A ground-state bootstrap for a spin-½ chain with XYY and XZ terms

Each site n ∈ ℤ has a spin ½, with Pauli matrices Xₙ, Yₙ, Zₙ, and

H = Σₙ [−XₙYₙ₊₁Yₙ₊₂ − 0.5 XₙZₙ₊₁].

Without a trial state, bound ⟨Zₙ⟩ and the energy per site, e, in every translation-invariant ground state.

Bounds are rounded outwards (lower ones down, upper ones up). Widths and percentages come from the printed bounds.

A ground state is stationary and no local operator A can lower its energy, so ⟨[H, A]⟩ = 0 and ⟨A†[H, A]⟩ ≥ 0. Here

[H, Xₙ] = 2i(−0.5Xₙ₋₁Yₙ + Xₙ₋₂Yₙ₋₁Zₙ + Xₙ₋₁ZₙYₙ₊₁),
[H, Yₙ] = 2i(0.5Xₙ₋₁Xₙ − 0.5ZₙZₙ₊₁ − ZₙYₙ₊₁Yₙ₊₂),
[H, Zₙ] = 2i(0.5YₙZₙ₊₁ − Xₙ₋₂Yₙ₋₁Xₙ − Xₙ₋₁XₙYₙ₊₁ + YₙYₙ₊₁Yₙ₊₂).

A semidefinite program over locally translation-invariant density matrices on four spins gives only ⟨Zₙ⟩ ≥ −1. Each line adds one equation, or the real part of one inequality, rescaled and with its strings translated to the origin. It was picked for its gain and brevity, from up to 12 violated ones tried at that step. Its value at the previous optimum and the program's new bound follow.
- A = Y₁: ⟨X₁X₂ − Z₁Z₂ − 2Z₁Y₂Y₃⟩ = 0 (was −1.00), and now ⟨Zₙ⟩ ≥ −0.812.
- A = Y₁X₂X₃: ⟨Y₁Y₃ − 2Z₁Z₂Z₃ − 2X₁Z₃X₄ − 2Y₁Z₃Y₄ − X₁X₂X₃X₄⟩ = 0 (was 1.81), and now ⟨Zₙ⟩ ≥ −0.778.
- A = 2Y₁ − Y₁Z₂ + 2iZ₁Z₂: ⟨4X₁ − 4Z₁ − 19X₁Z₂ − 4X₁X₂Z₃ − 28X₁Y₂Y₃ + 4X₁Z₂Z₃ − 8X₁X₂Y₃Y₄⟩ ≤ −8 (was 4.02), and now ⟨Zₙ⟩ ≥ −0.752.
- A = Y₁X₂: ⟨2X₁Z₃ + X₁X₂X₃⟩ = 0 (was 0.39), and now ⟨Zₙ⟩ ≥ −0.728.

Starting afresh from ⟨Zₙ⟩ ≤ 1:
- A = Y₁X₂X₃: ⟨Y₁Y₃ − 2Z₁Z₂Z₃ − 2X₁Z₃X₄ − 2Y₁Z₃Y₄ − X₁X₂X₃X₄⟩ = 0 (was −2.00), and now ⟨Zₙ⟩ ≤ 0.829.
- A = 2Y₂ + iZ₂ − 2iX₁X₂: ⟨2X₁ − 4Z₁ + 13X₁Z₂ − 8Y₁Y₂ + 28X₁Y₂Y₃ + 2X₁Z₂Z₃ + 4X₁Y₂Z₃Y₄ + 4X₁Z₂Y₃Y₄⟩ ≥ 8 (was −1.78), and now ⟨Zₙ⟩ ≤ 0.775.
- A = Y₁Z₂: ⟨Z₁ + 2X₁X₃ − X₁X₂Z₃ − Y₁Y₂Z₃ − 2Y₁Y₂Y₃Y₄⟩ = 0 (was 1.08), and now ⟨Zₙ⟩ ≤ 0.730.
- A = Y₁Z₂X₃: ⟨Z₁X₃ + 2Z₁X₂Z₃ + 2X₁X₃X₄ − X₁X₂Z₃X₄⟩ = 0 (was 0.62), and now ⟨Zₙ⟩ ≤ 0.713.

Starting afresh from e ≤ 0.831:
- A = Z₁ − iY₁Z₂: ⟨2X₁Z₂ + 5X₁Y₂Y₃ − 2X₁Z₂X₃⟩ ≥ 1 (was −4.94), and now e ≤ 0.158.
- A = 2Y₁X₂ + iY₁Y₂ − 2Z₁Y₂: ⟨5X₁Z₂ − 4Y₁Y₂ − 2X₁X₂Z₃ + 22X₁Y₂Y₃ + 8X₁Z₂X₃ − 2X₁Z₂Z₃ − 4X₁X₂Y₃Y₄⟩ ≥ 0 (was −16.14), and now e ≤ 0.060.
- A = 2Y₂ − 2iX₁X₂ + X₁Y₂: ⟨4X₁ − 4Z₁ − 19X₁Z₂ − 4X₁X₂Z₃ − 30X₁Y₂Y₃ + 4X₁Z₂Z₃ − 8X₁X₂Y₃Y₄ + 8X₁Y₂Y₃Z₄⟩ ≤ −8 (was 8.97), and now e ≤ −0.034.

The state may be averaged over complex conjugation and over the Pauli strings that commute with H, which settles many equations. With the remaining ones that fit the window (for single strings A within it), and the inequalities of all A on k adjacent spins, the bounds are as follows. Widths are those of e, relative to the estimate |e| ≈ 0.74001 from the trial state below.

spins | k | equations | ⟨Zₙ⟩ | e | width / |e| | time
3 | 1 | 2 | −0.820 to 0.916 | −1.109 to 0.001 | 150% | 0.07 s
4 | 2 | 8 | −0.674 to 0.616 | −0.824 to −0.284 | 73% | 0.2 s
5 | 3 | 32 | −0.372 to 0.355 | −0.762 to −0.530 | 31% | 1 s
6 | 3 | 129 | −0.315 to 0.311 | −0.762 to −0.536 | 31% | 26 s

A matrix-product state of bond dimension 32 has ⟨Zₙ⟩ = 0.2171 and proves e ≤ −0.74001. On five spins:

conditions | ⟨Zₙ⟩
equations only | −0.541 to 0.509
equations, k = 1 | −0.538 to 0.507
equations, k = 2 | −0.510 to 0.474
equations, k = 3 | −0.372 to 0.355
e ≤ −0.74001 only | −0.105 to 0.341
equations, k = 3, e ≤ −0.74001 | −0.016 to 0.251

The interval from commutators, of width 0.727, is 1.6 times wider than the one from the trial energy, of width 0.446. On five spins positivity alone gives e ≥ −0.762, and commutators add nothing to these digits. Without a trial state, the best bounds are −0.315 ≤ ⟨Zₙ⟩ ≤ 0.311 and −0.762 ≤ e ≤ −0.536. They come from the first table's row for six spins. The programs' certificates are not printed.